A random-field ferromagnet on the trellis lattice, repeating every 18 sites

The infinite trellis lattice has sites (0,0), (0,1), repeated with periods (2,0) and (1,2), with metric R² = x² + 3y². Spins σ = ±1 have H = −Σ J σσ′ − Σ η σ, with bonds on the pairs at R² = 3 and those at 4. The couplings have periods (6,0) and (3,6). A cell's sites are a (0,0), b (2,0), c (4,0), d (0,1), e (2,1), f (4,1), g (1,2), h (3,2), i (5,2), j (1,3), k (3,3), l (5,3), m (2,4), n (4,4), o (6,4), p (2,5), q (4,5), r (6,5). Two letters name a bond, which may cross into the next cell. Unless listed, J = 1 and η = 0.

Sample 1: η = −1 on i; η = −2 on j, l; η = 2 on h, o; η = −3 on k, n, p; η = −4 on d; η = 4 on b; η = −5 on e, g.
Sample 2: η = −1 on g, l; η = 1 on k, m; η = −2 on d, e; η = 2 on j, q; η = 3 on a, b; η = −4 on o; η = 5 on f.
Sample 3: η = −1 on k; η = 1 on r; η = −2 on c, o, q; η = 2 on d, i, m, p; η = 3 on h; η = 4 on a; η = −5 on n; η = 5 on b, e.
Sample 4: η = 1 on o, p; η = 2 on r; η = 3 on k, m; η = −4 on c; η = −5 on n.

Bound each sample's ground-state energy per cell, E₀, over all configurations of the infinite lattice.

Per cell, E = −S + 2W, where S is the sum of the strengths |J| and |η|, and W is that sum over the broken (positive) terms. A path of bonds between opposite fields, written [a…b], must break a bond or an end's field. If such paths are weighted so that those through each term add to at most its strength, their total weight is at most W. Those tried here repeat no letter and have at most 6 terms.

Sample 1 has S = 81. Its shortest candidates have 3 terms ([be], [eh], [gh], [hi], [hk], [jo], [lo], [no]), and the best weights give W ≥ 5. Breaking be, h, o in every cell (a single letter is a field) would pay for these, but gives [brp] no break. Allowing up to 4 terms (45 candidates) gives 8.
The certificate puts weight 1 on [be], [eh], [hi], [jo], [lo], [bqp], [bcp], [bap]. So E₀ ≥ −81 + 2·8 = −65.
Setting σ = −1 on the whole cell breaks b, h, o, so W = 8 and E₀ = −65. The shortest paths proved 63% of W.

Sample 2 has S = 72. Its shortest candidates have 3 terms ([ad], [be], [df], [ef], [gj], [jl], [jo], [kl], [mo]), and the best weights give W ≥ 8. Breaking ad, be, df, ef, gj, jo, mo, l in every cell would pay for these, but gives [bro] no break. Allowing up to 4 terms (52 candidates) gives 10.
The certificate puts weight 1 on [ad], [be], [df], [ef], [gj], [jo], [kl], [mo], [orq], [onq]. So E₀ ≥ −72 + 2·10 = −52.
Setting σ = +1 on the whole cell breaks d, e, g, l, o, so W = 10 and E₀ = −52. The shortest paths proved 80% of W.

Sample 3 has S = 83. Its shortest candidates have 3 terms ([ac], [aq], [bc], [bq], [cp], [cr], [hk], [km], [mn], [mo], [or], [pq], [qr]), and the best weights give W ≥ 8. Breaking mn, mo, c, k, q, r in every cell would pay for these, but gives [aqn] no break. Allowing up to 4, 5 terms (62, 241 candidates) gives 11, 12.
The certificate puts weight 1 on [aq], [ac], [bq], [bc], [hk], [or], [iln], [mkn], [mon], [nqp], [nmp], [egjo]. So E₀ ≥ −83 + 2·12 = −59.
Setting σ = +1 on the whole cell breaks c, k, n, o, q, so W = 12 and E₀ = −59. The shortest paths proved 67% of W.

Sample 4 has S = 64. Its shortest candidates have 3 terms ([cp], [cr], [kn], [mn], [no]), and the best weights give W ≥ 5. Breaking cp, cr, kn, mn, no in every cell would pay for these, but gives [cap] no break. Allowing up to 4 terms (21 candidates) gives 9.
The certificate puts weight 1 on [kn], [mn], [cpm], [cro], [cap], [cbr], [kln], [mon], [nqr]. So E₀ ≥ −64 + 2·9 = −46.
Setting σ = +1 on the whole cell breaks c, n, so W = 9 and E₀ = −46. The shortest paths proved 56% of W.

All this took 2 s.